The third P° level of three bosons on a centre of charge 6, by projecting the repulsion

Three identical spinless bosons of unit mass and charge −1 move around a fixed charge Z = 6. In the continuum and in atomic units, H = Σᵢ(pᵢ²/2 − 6/rᵢ) + Σᵢ<ⱼ 1/rᵢⱼ. The sector P° has L = 1 and odd parity, with multiplets at E₁ ≤ E₂ ≤ …. Enclose E₃.

Bounds and ranges are rounded outwards (lower ends down, upper ends up), with the blocks' levels rounded down. The shares kept and each step's gap come from the printed numbers.

Without repulsion the orbitals lie at −18/n², and P° begins with 1s²2p at −40.5; 1s²3p at −38; 1s²4p at −37.125; 1s²5p at −36.72. So E₃ ≥ −37.125. As Z → ∞ the third level becomes 1s²4p. The hydrogenic Slater integrals of 1s²4p, in units of Z, are F⁰ = 5/8 for 1s²; F⁰ = 120149/1953125, G¹ = 270144/48828125 for 1s4p.

For a projector P on pair functions, Cauchy–Schwarz gives 1/r₁₂ ≥ P(P r₁₂ P)⁻¹P (Bazley). With a single function this replaces ⟨1/r₁₂⟩ by 1/⟨r₁₂⟩. At Z = 6 the three pairs of 1s²4p P° are:
pair | number | ⟨1/r₁₂⟩ | ⟨r₁₂⟩ | share kept
1s² S | 1 | F⁰ = 3.750 | 0.3646 | 73%
1s4p P° | 2 | F⁰ + G¹/3 = 0.3802 | 3.842 | 68%
Summed over pairs, that keeps 3.26 of a repulsion of 4.51.

Let P cover all pairs from 1s, 2p–4p, so that a boson outside this set feels no repulsion. Lower all omitted orbitals of each l to the first of them, written for instance ≥5p (Fox). This comparison Hamiltonian splits into blocks. The inner block, with all three in the set, has 21 states, starting at −35.369, −34.177 and −33.673. The others have infinitely degenerate levels. Here are the lowest few, one for each symmetry of the core, which is named by its largest component:
1s² S + ≥5p: −33.241 − 18/25 ≥ −33.961
1s2p P° + ≥2s: −21.270 − 18/4 ≥ −25.770
The first undercuts −33.673, so E₃ ≥ −33.961.

Next we add hydrogenic shells or compact orbitals r^(l+j) exp(−12r), j = 0, 1, …, whose one-boson levels are also replaced by lower bounds. Compact (1,1) means one s and one p in all. At each step E₃ lies above the lesser of the two block columns, and below full CI in the same orbitals, all verified in interval arithmetic. Gaps are relative to 4.226, the best CI energy's rise above −37.125, and times leave out the integrals and the other moves.
step | added | states | inner block's third level | lowest other block | CI | gap | seconds | other moves tried, and their gaps
1 | 1s, 2p–4p | 21 | −33.673 | S + ≥5p at −33.961 | −31.888 | 49% | 0.08 | –
2 | 5p–6p | 80 | −33.759 | S + ≥7p at −33.607 | −32.734 | 24% | 0.03 | compact (1,1): 34%
3 | compact (1,1) | 144 | −33.218 | S + ≥7p at −33.066 | −32.799 | 9.9% | 0.05 | 7p: 24%
4 | compact (2,2,1) | 273 | −33.047 | S + ≥7p at −32.900 | −32.865 | 4.3% | 0.1 | 7p: 9.9%
5 | compact (3,3,2,1) | 556 | −32.994 | S + ≥7p at −32.852 | −32.888 | 2.5% | 0.1 | 7p: 4.3%; 3d: 4.3%
6 | compact (5,4,3,2) | 1116 | −32.971 | S + ≥7p at −32.833 | −32.895 | 1.8% | 0.1 | 7p: 2.5%; 3d: 2.5%
7 | compact (7,6,5,4,3) | 3578 | −32.947 | S + ≥7p at −32.814 | −32.899 | 1.1% | 0.4 | 7p: 1.8%; 3d: 1.8%
8 | 7p | 4008 | −32.947 | S + ≥8p at −32.728 | −32.899 | 1.1% | 0.4 | 3d: 1.1%
Step 2 moves the limiting block's ≥5p to ≥7p, worth 18(1/25 − 1/49) = 0.353, and the bound, now set by the inner block, gains 0.202. Thus −32.947 ≤ E₃ ≤ −32.899, from step 8.

These diagnostics are uncertified, and use unrounded values. The last CI state's repulsion of 3.93 comes mainly from the pair symmetries below. The fourth column is the share that the projection misses in each step's own CI state. The last is how far the third inner level, whichever state that then is, falls if this symmetry's repulsion is dropped.
symmetry | pairs | repulsion | missed at steps 1–8 | fall
S | 1.00 | 3.44 | 26%, 26%, 6.4%, 3.0%, 2.1%, 1.7%, 1.2%, 1.2% | 3.55
P° | 2.00 | 0.490 | 36%, 4.6%, 3.0%, 1.6%, 0.91%, 0.68%, 0.45%, 0.41% | 0.625
In all 0.042 is missed, 95% of it in S pairs, against a last gap of 0.048. Traces aside, the CI state (in brackets, the inner block's) has 1.999 (1.999) s and 1.001 (1.001) p bosons, and in unscreened orbitals it includes 67% (62%) 1s²5p, 21% (25%) 1s²4p, 8.7% (9.3%) 1s²3p and 2.0% (2.0%) 1s²2p.

The P° continuum starts at the lowest S level of two bosons, which a separate calculation puts in [−32.407, −32.406]. So E₃ is bound by 0.492 to 0.541. Step 8's other eigenvalues put E₁ in [−34.422, −34.366] and E₂ in [−33.332, −33.281]. With the inner block's next level in place of its third, the lower bound on E₄ first clears −32.899 at step 5, with −32.852, and reaches −32.768 at step 8, which proves E₄ − E₃ ≥ 0.131.

Beyond first order, Δ = E₃ + (33/32)Z² − 0.75172Z lies in [−0.333, −0.284]. Projection and CI at other charges give:
Z = 4 (1s, 2p–8p + 25 compact): E₃ in [−13.803, −13.778], Δ in [−0.310, −0.284]
Z = 10 (1s, 2p–8p + 25 compact): E₃ in [−95.991, −95.882], Δ in [−0.384, −0.274]